An exciton in a polarizable monolayer

The Rytova–Keldysh attraction with screening length r₀ = 2 is v = ∫₀^∞ e^(−t) dt/√(r² + 4t²). In excitonic units the relative motion in the continuum plane has H = −½∇² + V, with V = −v. Enclose E, the second level with angular momentum m = 1.

Bounds are rounded outwards (lower ones down, upper ones up), and coefficients so as to lower each tangent and raise the parabola. Gaps and percentages come from the printed numbers.

On radial functions, with measure r dr, H = −½(d²/dr² + (1/r)d/dr) + 0.5/r² + V. Near 0, v ≈ 0.5 ln(2.246/r) + 0.25r, and far out v ≈ 1/r − 4/r³. Since V ≥ −1/r, the Coulomb level with one node, n = 5/2, gives E ≥ −1²/(2·2.5²) = −2/25. V is convex in 1/r, so it lies above its tangent at r = 7.4, −0.0106 − 0.8713/r. Hence E ≥ −0.0106 − 0.8713²/(2·2.5²) ≥ −0.0714. V is concave in r², so it lies below the parabola −0.0916 + 0.0001173r² that touches at r = 16. Its frequency is ω = √0.0002346, so E ≤ −0.0916 + 4ω ≤ −0.0303.

Some values, each from the unrounded v:
r | r·v | V | tangent | parabola
0.3 | 0.322 | −1.07 | −2.91 | −0.0916
1 | 0.592 | −0.592 | −0.882 | −0.0915
3 | 0.835 | −0.278 | −0.301 | −0.0905
6 | 0.930 | −0.155 | −0.156 | −0.0874
9 | 0.962 | −0.107 | −0.107 | −0.0821
10 | 0.968 | −0.0968 | −0.0977 | −0.0799
20 | 0.991 | −0.0495 | −0.0542 | −0.0447
30 | 0.996 | −0.0332 | −0.0396 | 0.0140
60 | 0.999 | −0.0166 | −0.0251 | 0.331

Temple's E ≥ ⟨H⟩ − variance/(ρ − ⟨H⟩) needs a floor ρ under all but two levels of m = 1. The tangent at r = 13, with n = 7/2, gives −0.00273 − 0.9445²/(2·3.5²) ≥ −0.03915. That is used as ρ.

Lehmann's and Ritz's bounds from r (1 + αr)exp(−αr), with a geometric sequence of α chosen afresh in each row. The moments (uncertified) are Ritz's, and the variance is that of the mixture with the highest Temple bound. Gaps are relative to the binding at the best upper bound.
functions | first α | ratio | ⟨r⟩ | ⟨v⟩ | variance | lower | upper | gap/binding | seconds, given the α
2 | 0.28 | 2 | 11.9 | 0.106 | 3.2e-5 | −0.0629 | −0.0613 | 0.026 | 0.01
3 | 0.28 | 2 | 11.9 | 0.107 | 1.2e-5 | −0.06194 | −0.06138 | 0.0091 | 0.02
4 | 0.3 | 1.5 | 11.7 | 0.109 | 9.7e-6 | −0.06176 | −0.06142 | 0.0055 | 0.02
6 | 0.2 | 1.5 | 11.5 | 0.110 | 1.1e-6 | −0.061532 | −0.061485 | 7.6e-4 | 0.02
9 | 0.3 | 1.3 | 11.5 | 0.110 | 1.0e-7 | −0.0614939 | −0.0614899 | 6.5e-5 | 0.04
13 | 0.2 | 1.3 | 11.5 | 0.110 | 5.3e-9 | −0.06149068 | −0.06149044 | 3.9e-6 | 0.04
18 | 0.2 | 1.3 | 11.5 | 0.110 | 6.9e-11 | −0.0614904472 | −0.0614904444 | 4.6e-8 | 0.06

So −0.0614904472 ≤ E ≤ −0.0614904444. Half of the variance comes from r < 0.70 with two functions, and from r < 18 with 18. Relative to the binding energy, the earlier lower bounds fall short of the best upper one by 30% (Coulomb) and 16% (tangent). With reduced mass 0.2 and mean permittivity 3, the units are 0.794 nm and 605 meV, and the binding is about 37.2 meV.

Some low levels:
m, level | tangent | parabola | lower | upper
0, 1 | −0.4776 | −0.2527 | −0.374643 | −0.374614
1, 1 | −0.1547 | −0.102 | −0.141609 | −0.141606
0, 2 | −0.1547 | −0.0517 | −0.108701 | −0.108680
2, 1 | −0.0714 | −0.0517 | −0.068674 | −0.068672
1, 2 | −0.0714 | −0.0303 | −0.061491 | −0.061490
0, 3 | −0.0714 | −0.01974 | −0.051148 | −0.051124
So 2p lies at least 0.0329 below 2s, with which 1/r makes it degenerate. The first two s levels' upper bounds give binding energies in the ratio 3.4, against 9 for 1/r.